A renormalized lower bound for a spin-½ chain with XYY, ZZ and Z terms

Each site n ∈ ℤ has a spin ½, with Pauli matrices Xₙ, Yₙ, Zₙ, and

H = Σₙ [XₙYₙ₊₁Yₙ₊₂ + 0.25 ZₙZₙ₊₁ − 0.5 Zₙ].

Bound the ground-state energy per site, e, by consistent marginals that a matrix-product tensor compresses.

Bounds are rounded outwards (lower ones down, upper ones up). Gaps come from the printed numbers.

Take the matrix-product state with A(↑) = [[10, −3], [3, −3]] and A(↓) = [[−7, −6], [6, −2]]. On the entries 11, 12, 22 of a symmetric M, its transfer map M → ΣAMAᵀ is [[149, 24, 45], [−12, −61, 21], [45, −42, 13]], with leading eigenvalue 162.28. Contracting with the left and right fixed points [[0.764, 0.019], [0.019, 0.236]] and [[0.764, −0.019], [−0.019, 0.236]] (shown rounded) gives ⟨XₙYₙ₊₁Yₙ₊₂⟩ = −0.4259, ⟨ZₙZₙ₊₁⟩ = −0.2579 and ⟨Zₙ⟩ = 0.2359, so e ≤ −0.608. Bond dimension χ = 48 gives e ≤ −0.687. The best product state found has −0.462, which puts the correlation energy at about 0.225. Gaps to −0.687, in brackets below, are fractions of that.

Minimizing the energy over density matrices of a window whose left and right marginals agree gives e ≥ −1.25001 on 3 sites (250%), −0.839 on 4 (68%), −0.768 on 5 (36%), −0.768 on 6 (36%) and −0.717 on 7 (13%), the last in 3 s.

Beyond six sites, keep only ω = (1⊗W⊗1)ρ(1⊗W⊗1)ᵀ, of side 4χ², where W sends the inner spins to the product of their matrices: ↑↑ → [[91, −21], [21, 0]], ↑↓ → [[−88, −54], [−39, −12]], ↓↑ → [[−88, 39], [54, −12]], ↓↓ → [[13, 54], [−54, −32]], and so on. If R and L multiply in one more spin's matrix on the right and on the left, the next length's ω′ ⪰ 0 has tr_right ω′ = (1⊗R)ω(1⊗R)ᵀ and tr_left ω′ = (L⊗1)ω(L⊗1)ᵀ. The true state meets all these conditions whatever the tensor, so each entry below is a lower bound on e. A column ends when it stalls, closes the gap or grows costly.

sites | side of ρ | the tensor above | a χ = 3 tensor with energy −0.647 | a χ = 4 tensor with energy −0.669
8 | 256 | −0.737 (22%), 0.2 s | −0.724 (16%), 0.5 s | −0.715 (12%), 4 s
12 | 4096 | −0.737 (22%), 0.3 s | −0.724 (16%), 1 s | −0.710 (10%), 14 s
16 | 65536 | not run | not run | −0.709 (9.8%), 29 s
24 | 2²⁴ | not run | not run | −0.709 (9.8%), 52 s

Compression leaves a gap of 0.022 at best in this table, 1.4 times smaller than the 0.030 of seven full sites. A random χ = 2 tensor gives −0.749 (28%) on 12 sites. Altogether −0.709 ≤ e ≤ −0.687. The lower bound comes from the table's entry for 24 sites and χ = 4, and the upper from the state with χ = 48, by separate certificates that are not printed.

uncertified mean | optimum on 24 sites, χ = 4 | a trial state of large χ
XₙYₙ₊₁Yₙ₊₂ | −0.5058 | −0.4783
ZₙZₙ₊₁ | −0.5329 | −0.5397
Zₙ | 0.1390 | 0.1482